The spin of five strongly repelling electrons on an eight-dot piece of the triangular lattice

The dots, with one orbital each, lie on a triangular grid:

   1
 2   3   4   5
       6   7
     8

The 11 nearest-neighbour bonds are 1–2–3–4–5, 6–7, 1–3, 3–6, 4–6, 4–7, 5–7 and 6–8. The Hamiltonian is H = −t Σ hᵢⱼ + U Σ nᵢ↑nᵢ↓, where hᵢⱼ = Σσ (c†ᵢσ cⱼσ + h.c.) hops along a bond. Here t = −1, so energies are in units of |t|.

This finite Hubbard model holds five electrons, and E(S) is its lowest energy with total spin S. Which spin does the ground state have at large U, and from which U on can that be proved?

Each U that suffices for the proof is rounded up, as are bounds marked ≤, and any U up to which a trial state wins is rounded down. Ratios and percentages come from the printed numbers.

The one-electron levels are −1.97498, −1.64301, −1, −0.77806, −0.28576, 0.73738, 1.78463 and 3.15979. The fully polarized state fills the lowest five, for an energy of −5.6818 at any U. Let T be the hopping, P project on states with no doubly occupied dot, and Q = 1 − P. At U = ∞ only PTP is left.

S | multiplets in P | in Q | lowest of T | lowest of PTP
1/2 | 280 | 728 | −8.2360 | −5.6315
3/2 | 224 | 280 | −7.3710 | −5.6530
5/2 | 56 | 0 | −5.6818 | −5.6818

The sextet wins at U = ∞, and since that state feels no repulsion, its energy E* ≈ −5.6818 is an upper bound at every U. For another spin, let γ be the height of PTP above E*, and κ the depth of T below E*, so that Q(H − E*)Q ≥ U − κ. With B = QTP, the Schur complement shows that this spin lies above E* once U > κ + ‖B(PTP − E*)⁻¹B†‖, and more crudely once U > κ + ‖B‖²/γ. For S = 3/2 the crude value is about 1.6892 + 14.97/0.0288. Keeping all of QHQ gives the exact U at which the spin passes E*. Each value is rounded up and verified (0.7 s in all), and covers every larger U.

S | κ | γ | ‖B‖² | U that suffices: crude | with the resolvent | with all of QHQ
1/2 | 2.5542 | 0.0503 | 22.28 | 446 | 65 | 59.8
3/2 | 1.6892 | 0.0288 | 14.97 | 522 | 67.6 | 63.3

So the ground state is a sextet for every U ≥ 63.3. The crude test asks for 8.2 times that, and the resolvent for 1.07 times. Trial states show where full polarization fails. Moving the top electron to the lowest orbital with its spin reversed gains 1.6892, and costs U times the double occupancy Σ⟨nᵢ↑⟩⟨nᵢ↓⟩ = 2×0.570×0.032 + 0.491×0.284 + 0.573×0.013 + 0.423×0.026 + 0.503×0.338 + 0.643×0.188 + 0.227×0.087 ≈ 0.505. A Gutzwiller factor g on the doubly occupied amplitudes trades one for the other.

g | ⟨T⟩ − E* ≤ | double occupancy ≤ | beats E* for U <
1 | −1.6892 | 0.50512 | 3.34
0.7 | −1.5233 | 0.33340 | 4.56
0.5 | −1.1385 | 0.20330 | 5.60
0.3 | −0.4484 | 0.08414 | 5.32
0.2 | 0.0109 | 0.03923 | never

The best state with one reversed spin beats E* up to U = 63.2. The threshold for full polarization therefore lies between 63.2 and 63.3. The table's best Gutzwiller state gets to 9% of the latter. Uncertified values of E(S) − E*, for the spins that depend on U, are:

U | S = 1/2 | S = 3/2
2 | −1.400 | −0.926
5 | −0.643 | −0.432
10 | −0.258 | −0.184
20 | −0.097 | −0.068
50 | −0.010 | −0.008
100 | 0.020 | 0.011
200 | 0.035 | 0.020

Other electron numbers N < 8 go the same way. Near ties at U = ∞ are left undecided.

N | E* | other S | κ | γ | ‖B‖² | U with the resolvent | with all of QHQ
2 | −3.6180 (S = 1) | 0 | 0.3320 | 0.3393 | 13.54 | 6.22 | 2.27
3 | −4.6180 (S = 3/2) | 1/2 | 0.9750 | 0.1611 | 14.61 | 14 | 10.1
4 | −5.3960 (S = 2) | 0 | 1.8400 | 0.1943 | 21.38 | 19.1 | 14.4
4 | the same | 1 | 1.1970 | 0.0234 | 15.07 | 101 | 96.9
6 | −4.946 (S = 2 or 3, within 0.01) | – | – | – | – | – | –
7 | −3.160 (S = 1/2, 3/2, 5/2 or 7/2, within 0.01) | – | – | – | – | – | –